Five particles on a line with contact forces, of masses 2, 2, 3, 3 and 3

In the 1D continuum (ħ = 1), five particles with masses 2, 2, 3, 3 and 3 have
H = p₁²/4 + p₂²/4 + p₃²/6 + p₄²/6 + p₅²/6 − 3δ(x₁₂) − δ(x₁₃) − δ(x₁₄) + δ(x₁₅) − δ(x₂₃) − δ(x₂₄) + δ(x₂₅) − 4δ(x₃₄) − 4δ(x₃₅) − 4δ(x₄₅).
E is the bottom of the spectrum at zero total momentum, with no exchange symmetry imposed. Here xᵢⱼ = xᵢ − xⱼ.

Final and intermediate bounds are rounded outwards (lower ones down, upper ones up). Percentage gaps come from the printed bounds.

1. Pairs. If the momentum k is conjugate to a separation x, the lowest level of ak² − gδ(x) is −g²/(4a). A sum of such terms is at least the sum of their minima, and repulsions can be dropped. If each particle splits its kinetic energy equally among its attractive pairs, they get a = 1/6, 1/8, 1/8, 1/8, 1/8, 1/12, 1/8, 1/8, and E ≥ −(9/(1/6) + 4/(1/8) + 16/(1/12) + 2·16/(1/8))/4 = −133.5.

2. Local energy. The kinks of ψ = exp(−0.6(5|x₁₂| + 2|x₁₃| + 2|x₁₄| − 2|x₁₅| + 2|x₂₃| + 2|x₂₄| − 2|x₂₅| + 10|x₃₄| + 10|x₃₅| + 10|x₄₅|)) cancel every δ. With the particles in a given order, ψ decays along each gap at a rate that sums the coefficients across it. Let Q = Σ (change of rate at a particle)²/(its mass). With rates in units of 0.6, Hψ/ψ = −0.18Q. Up to symmetry, with relative multiplicities marked ×, the orders are
12345 (×2): rates 7, 4, 20, 16; Q = 7²/2 + 3²/2 + 16²/3 + 4²/3 + 16²/3 = 205
12354 (×2): rates 7, 4, 20, 24; Q = 7²/2 + 3²/2 + 16²/3 + 4²/3 + 24²/3 = 935/3
12534 (×2): rates 7, 4, 28, 24; Q = 7²/2 + 3²/2 + 24²/3 + 4²/3 + 24²/3 = 1255/3
13245 (×2): rates 7, 27, 20, 16; Q = 7²/2 + 20²/3 + 7²/2 + 4²/3 + 16²/3 = 273
13254 (×2): rates 7, 27, 20, 24; Q = 7²/2 + 20²/3 + 7²/2 + 4²/3 + 24²/3 = 1139/3
13425 (×2): rates 7, 27, 27, 16; Q = 7²/2 + 20²/3 + 11²/2 + 16²/3 = 911/3
13452 (×2): rates 7, 27, 27, 7; Q = 7²/2 + 20²/3 + 20²/3 + 7²/2 = 947/3
13524 (×2): rates 7, 27, 27, 24; Q = 7²/2 + 20²/3 + 3²/2 + 24²/3 = 1063/3
13542: rates 7, 27, 27, 7; Q = 7²/2 + 20²/3 + 20²/3 + 7²/2 = 947/3
15234 (×2): rates 7, 27, 28, 24; Q = 7²/2 + 20²/3 + 1²/2 + 4²/3 + 24²/3 = 1067/3
15324 (×2): rates 7, 27, 27, 24; Q = 7²/2 + 20²/3 + 3²/2 + 24²/3 = 1063/3
31245 (×2): rates 24, 27, 20, 16; Q = 24²/3 + 3²/2 + 7²/2 + 4²/3 + 16²/3 = 935/3
31254 (×2): rates 24, 27, 20, 24; Q = 24²/3 + 3²/2 + 7²/2 + 4²/3 + 24²/3 = 1255/3
31425 (×2): rates 24, 27, 27, 16; Q = 24²/3 + 3²/2 + 11²/2 + 16²/3 = 1027/3
31524: rates 24, 27, 27, 24; Q = 24²/3 + 3²/2 + 3²/2 + 24²/3 = 393
34125 (×2): rates 24, 28, 27, 16; Q = 24²/3 + 4²/3 + 1²/2 + 11²/2 + 16²/3 = 1031/3
By Barta's inequality a worst order, 12534, gives E ≥ −0.18·(1255/3) = −75.3.

3. The same ψ as a trial state. An order's weight is its relative multiplicity (1 unless marked) over the product of its rates:
Σ weights = 2/8960 + 2/13440 + 2/18816 + 2/60480 + 2/90720 + 2/81648 + 2/35721 + 2/122472 + 1/35721 + 2/127008 + 2/122472 + 2/207360 + 2/311040 + 2/279936 + 1/419904 + 2/290304 ≤ 0.00072281,
Σ weights·Q = 410/8960 + (1870/3)/13440 + (2510/3)/18816 + 546/60480 + (2278/3)/90720 + (1822/3)/81648 + (1894/3)/35721 + (2126/3)/122472 + (947/3)/35721 + (2134/3)/127008 + (2126/3)/122472 + (1870/3)/207360 + (2510/3)/311040 + (2054/3)/279936 + 393/419904 + (2062/3)/290304 ≥ 0.21656,
so E ≤ −0.18·0.21656/0.00072281 ≤ −53.92.

Result: −75.3 ≤ E ≤ −53.92. Relative to the trial state's total binding, 53.92, the gaps are 148% (equal shares) and 39.7% (local energy). Orders equivalent to 12534 hold 14.7% of ψ², and those equivalent to 12345, with the largest weight, hold 30.9%.

The same argument bounds each pair of fragments. Their largest Q (0 for one without attraction) add up to one of these values, each shown for one split:
2345 and 1: 2²/2 + 22²/3 + 2²/3 + 22²/3 = 326
1245 and 3: 5²/2 + 5²/2 + 14²/3 + 14²/3 = 467/3
345 and 12: 20²/3 + 20²/3 + 5²/2 + 5²/2 = 875/3
245 and 13: 12²/3 + 12²/3 + 2²/2 + 2²/3 = 298/3
234 and 15: 12²/3 + 12²/3 = 96
125 and 34: 3²/2 + 7²/2 + 4²/3 + 10²/3 + 10²/3 = 101
124 and 35: 7²/2 + 7²/2 + 10²/3 + 10²/3 = 347/3
So the break-up threshold is at least −0.18·326 = −58.68, which is too low for −53.92 to prove binding.